Band bottom of a base-centred orthorhombic array of antidots with space group Cmcm

A particle in the infinite continuum has H = −∇²/(4π²) + V. The cell is spanned by perpendicular vectors of lengths 1, 0.8 and 1.25, with the extra translation (1/2, 1/2, 0). With centres in fractional coordinates, V = 3 in balls of radius 0.2 centred at (0, 0.35, 1/4) and (0, 0.65, 3/4); and V = 0 elsewhere. Bound its least energy E₀.

Bounds are rounded outwards (lower ones down, upper ones up), and each term in a sum's upper bound is rounded up. Percentage widths come from the printed numbers.

The balls fill f = 4×(4π/3)×0.2³ ≈ 0.13404 of the cell. So ⟨V⟩ ≈ 0.4021, its variance is σ² ≈ 1.0447, and 0 ≤ E₀ ≤ 0.403. Wave vectors are listed in the reciprocal basis, so exp(2πi G·r) is periodic for integers G = (h, j, l) with h + j even, and |G|² = h² + 1.5625j² + 0.64l². The ground state is periodic, and every wave but the constant has kinetic energy t = |G|² ≥ 0.64. Temple's bound is ⟨V⟩ − σ²/(0.64 − ⟨V⟩) ≥ −3.99, no better than min V. Capping all those t at 0.64 lowers H to 0.64 + V minus 0.64 times the projector on the constant. So E is a lower bound if 0.64 + V − E is positive, with harmonic mean at least 0.64. At E = 0.072 that mean is 1/(0.13404/3.568 + 0.86596/0.568) ≈ 0.6401.

The Fourier coefficients are V(G) = V f F S, where F = 3(sin x − x cos x)/x³ at x = 2π|G| × radius, and S is the mean of exp(−2πi G·r) over the centres. Let w sum |V(G)|² over a set of equivalent G, so that by Parseval the w total σ². Among the first shells, it vanishes for (0, 0, 1), (2, 0, 1) and (0, 0, 3). Off the constant, H ≥ t, so by the Schur complement any E below 0.64 with Σ w/(t − E) ≤ ⟨V⟩ − E is a lower bound. Try E = 0.119, with F and w calculated from unrounded values:

G | count | t | x | F | S | w | w/(t − 0.119) ≤
(0, 0, 2) | 2 | 2.56 | 2.01 | 0.650 | −1 | 0.1366 | 0.0560
(1, 1, 0) | 4 | 2.5625 | 2.01 | 0.650 | −0.588 | 0.09431 | 0.0386
(1, 1, 1) | 8 | 3.2025 | 2.25 | 0.578 | −0.809 | 0.2824 | 0.0916
(2, 0, 0) | 2 | 4 | 2.51 | 0.495 | 1 | 0.07934 | 0.0205
(1, 1, 2) | 8 | 5.1225 | 2.84 | 0.393 | 0.588 | 0.06896 | 0.0138

The remaining 0.383, or 37% of σ², has t ≥ 6.25 and adds at most 0.0625. The total, 0.2830, is under ⟨V⟩ − E ≥ 0.2831, so E₀ ≥ 0.119, which beats 0.072.

Now keep all waves below t = Λ, and write [g] for a function's matrix in them. Schur's bound subtracts ([V²] − [V]²)/(Λ − E) from [V]. Capping the kinetic energy at Λ replaces [V] by [1/(Λ + V − E)]⁻¹ − Λ + E, since a positive g is at least [1/g]⁻¹. Either way, E is a lower bound if t plus that matrix has no eigenvalue below E.

waves | Λ | Ritz (upper) | Schur | capped | width/(⟨V⟩ − E₀) | time
1 | 0.640 | 0.41 | −0.51 | 0.07 | 225% | 4 ms
17 | 4 | 0.273 | 0.196 | 0.219 | 36% | 5 ms
43 | 8.32 | 0.256 | 0.234 | 0.238 | 12% | 8 ms
157 | 17.6 | 0.2536 | 0.2451 | 0.2459 | 5.1% | 47 ms
399 | 33.3 | 0.2514 | 0.2485 | 0.2487 | 1.8% | 0.3 s
979 | 61.6 | 0.2509 | 0.2497 | 0.2498 | 0.73% | 2.8 s

So 0.2498 ≤ E₀ ≤ 0.2509. The table's percentages take ⟨V⟩ − E₀ as 0.1512. From 157 waves on, the width falls about as Λ^−1.6. The Ritz state has kinetic energy 0.095, and 5.2% of its weight in the balls, which fill 13%.

Second-order perturbation theory has Σw/t ≈ 0.0534 + 0.0368 + 0.0882 + 0.0198 + 0.0135, plus at most 0.0613. Its energy, in [0.129, 0.191], is provably too low.

At other strengths:

V scaled by | ⟨V⟩ | capped, one wave | E₀ from 399 waves
−1 | −0.402 | −2.465 | [−0.8057, −0.7973]
0.25 | 0.101 | 0.047 | [0.0873, 0.0876]
1 | 0.402 | 0.072 | [0.2487, 0.2514]
4 | 1.608 | 0.081 | [0.464, 0.482]